Completing the square for H₈⁷⁺ as a centred pentagonal bipyramid

Nucleus 1 (charge 1) is at (0,0,0); nuclei 2–6 (charge 1) are at height z = 0, 1.2 from the z axis, at azimuths 0°, 72°, …, 288°; nucleus 7 (charge 1) is at (0,0,1.2); nucleus 8 (charge 1) is at (0,0,−1.2). They are held fixed. An electron in ℝ³, at distances r₁, …, r₈ from them, has H = −½Δ − 1/r₁ − … − 1/r₈ in atomic units. We bound its ground energy E from below by an inequality that holds point by point.

Bounds are rounded outwards (lower ones down, upper ones up), and the proved floor on W also leaves a small margin. Gaps, and the percentages of them closed, come from the printed numbers.

For any real vector field F, ‖∇ψ + Fψ‖² ≥ 0 shows that E is at least the infimum of W = V + ½div F − ½|F|², V being H's potential. With unit vectors uᵢ pointing away from the nuclei, div uᵢ = 2/rᵢ. So F = u₁ + u₂ + u₃ + u₄ + u₅ + u₆ + u₇ + u₈ cancels V exactly, but reaches |F| = 8 far away and proves only E ≥ −32.

The point group D₅h makes the sites within {2–6} and {7,8} equivalent. The distances are
site | to 1 | to 2 | to 3 | to 4 | to 5 | to 6 | to 7 | to 8
1 | 0 | 1.2 | 1.2 | 1.2 | 1.2 | 1.2 | 1.2 | 1.2
2 | 1.2 | 0 | 1.41 | 2.28 | 2.28 | 1.41 | 1.70 | 1.70
7 | 1.2 | 1.70 | 1.70 | 1.70 | 1.70 | 1.70 | 0 | 2.4

Keep those cusps but let F = Σ fᵢuᵢ weaken with tᵢ = rᵢ/(rᵢ + 1.2). Then V + ½div F = Σ [(fᵢ − Zᵢ)/rᵢ + ½uᵢ·∇fᵢ], Zᵢ being the charges. Tuning the coefficients, and then searching among round ones nearby, gives
f₁ = 1 − t₁ + t₁²,
f₂ = 1 − 2.5t₂ − 1.5t₂² − t₂t₁ + 1.5t₂(t₄+t₅) + 0.5t₂(t₇+t₈),
f₇ = 1 − 0.5t₇² − t₇t₁ + 1.5t₇t₈,
and the others by symmetry. Far away every t is 1, so Σ fᵢ = 1 + 5×0 + 2×1 = 3 and W = −4.5. At some nearer points, in floating point, with W from the two rounded columns before it:
point | all tᵢ | all fᵢ | V + ½div F | ½F² | W
midway 1–2 | 0.33 0.33 0.49 0.59 0.59 0.49 0.53 0.53 | 0.78 0.65 0.30 −0.15 −0.15 0.30 1.10 1.10 | −5.438 | 0.456 | −5.894
midway 1–7 | 0.33 0.53 0.53 0.53 0.53 0.53 0.33 0.60 | 0.78 0.17 0.17 0.17 0.17 0.17 1.13 0.92 | −5.304 | 0.443 | −5.747
midway 2–3 | 0.45 0.37 0.37 0.59 0.64 0.59 0.56 0.56 | 0.75 0.60 0.60 −0.09 −0.44 −0.09 1.06 1.06 | −4.787 | 1.149 | −5.936
midway 2–7 | 0.41 0.41 0.52 0.60 0.60 0.52 0.41 0.61 | 0.76 0.50 0.22 −0.15 −0.15 0.22 1.12 0.94 | −4.867 | 1.196 | −6.063
midway 2–4 | 0.24 0.49 0.41 0.49 0.56 0.56 0.51 0.51 | 0.82 0.32 0.52 0.32 0.04 0.04 1.14 1.14 | −5.477 | 0.543 | −6.020
At a nucleus W stays finite, but can depend on the direction of approach: −5.72 at 1, −5.42 ± 0.40 at 2 and −5.11 ± 0.18 at 7. The lowest value that a search finds is −6.130, at the distances 0.70, 1.5, 0.91, 0.91, 1.5, 1.8, 0.97, 1.7 from the nuclei. Points prove nothing between them, so interval arithmetic covers space, up to symmetry, with about 20000 boxes, and proves W ≥ −6.14 in all of them and beyond. Hence E ≥ −6.14.

W is concave in the coefficients, so tuning them is a convex problem. The proved floors below come from unrounded coefficients, tuned with a penalty on their size and a margin far away to spare boxes; the last column is the optimum without those, on sample points and uncertified. If ten million boxes give no proof, the penalty is raised, and the table counts only the last try. Gaps are measured from the top of −5.94757 ≤ E ≤ −5.94672, which 20 Sturmian shells give in 2.6 s.
terms in fᵢ | coefficients | E ≥ | gap/(−E) | boxes | time | optimum
tᵢ | 3 | −7.77 | 31% | 1000 | 1.0 s | −7.74
up to tᵢ² | 6 | −6.72 | 13% | 400000 | 1.9 s | −6.68
up to tᵢ⁴ | 12 | −6.32 | 6.3% | 100000 | 1.6 s | −6.27
up to tᵢ², tᵢtⱼ | 15 | −6.015 | 1.1% | 8000000 | 93 s | −5.992
up to tᵢ³, tᵢtⱼ | 18 | −6.015 | 1.1% | 2000000 | 18 s | −5.957
up to tᵢ⁴, tᵢtⱼ, tᵢ²tⱼ, tᵢtⱼ² | 39 | −5.977 | 0.51% | 3000000 | 35 s | −5.950
Row 5's own tuning proved only −6.016, so it shows the floor of an earlier field in its family.

From the optimum −6.68, two more powers of tᵢ close 56% of the gap, and the products tᵢtⱼ instead close 94%. Leaving out one product and its symmetric partners lowers the optimum −5.992 to −6.033 for t₁t₂ (1.2 apart) and −6.002 for t₁t₇ (1.2 apart), but widens the fourth row's optimal gap by under a fifth for t₂t₃ (1.41 apart), t₂t₄ (2.28 apart), t₂t₇ (1.70 apart) or t₇t₈ (2.4 apart).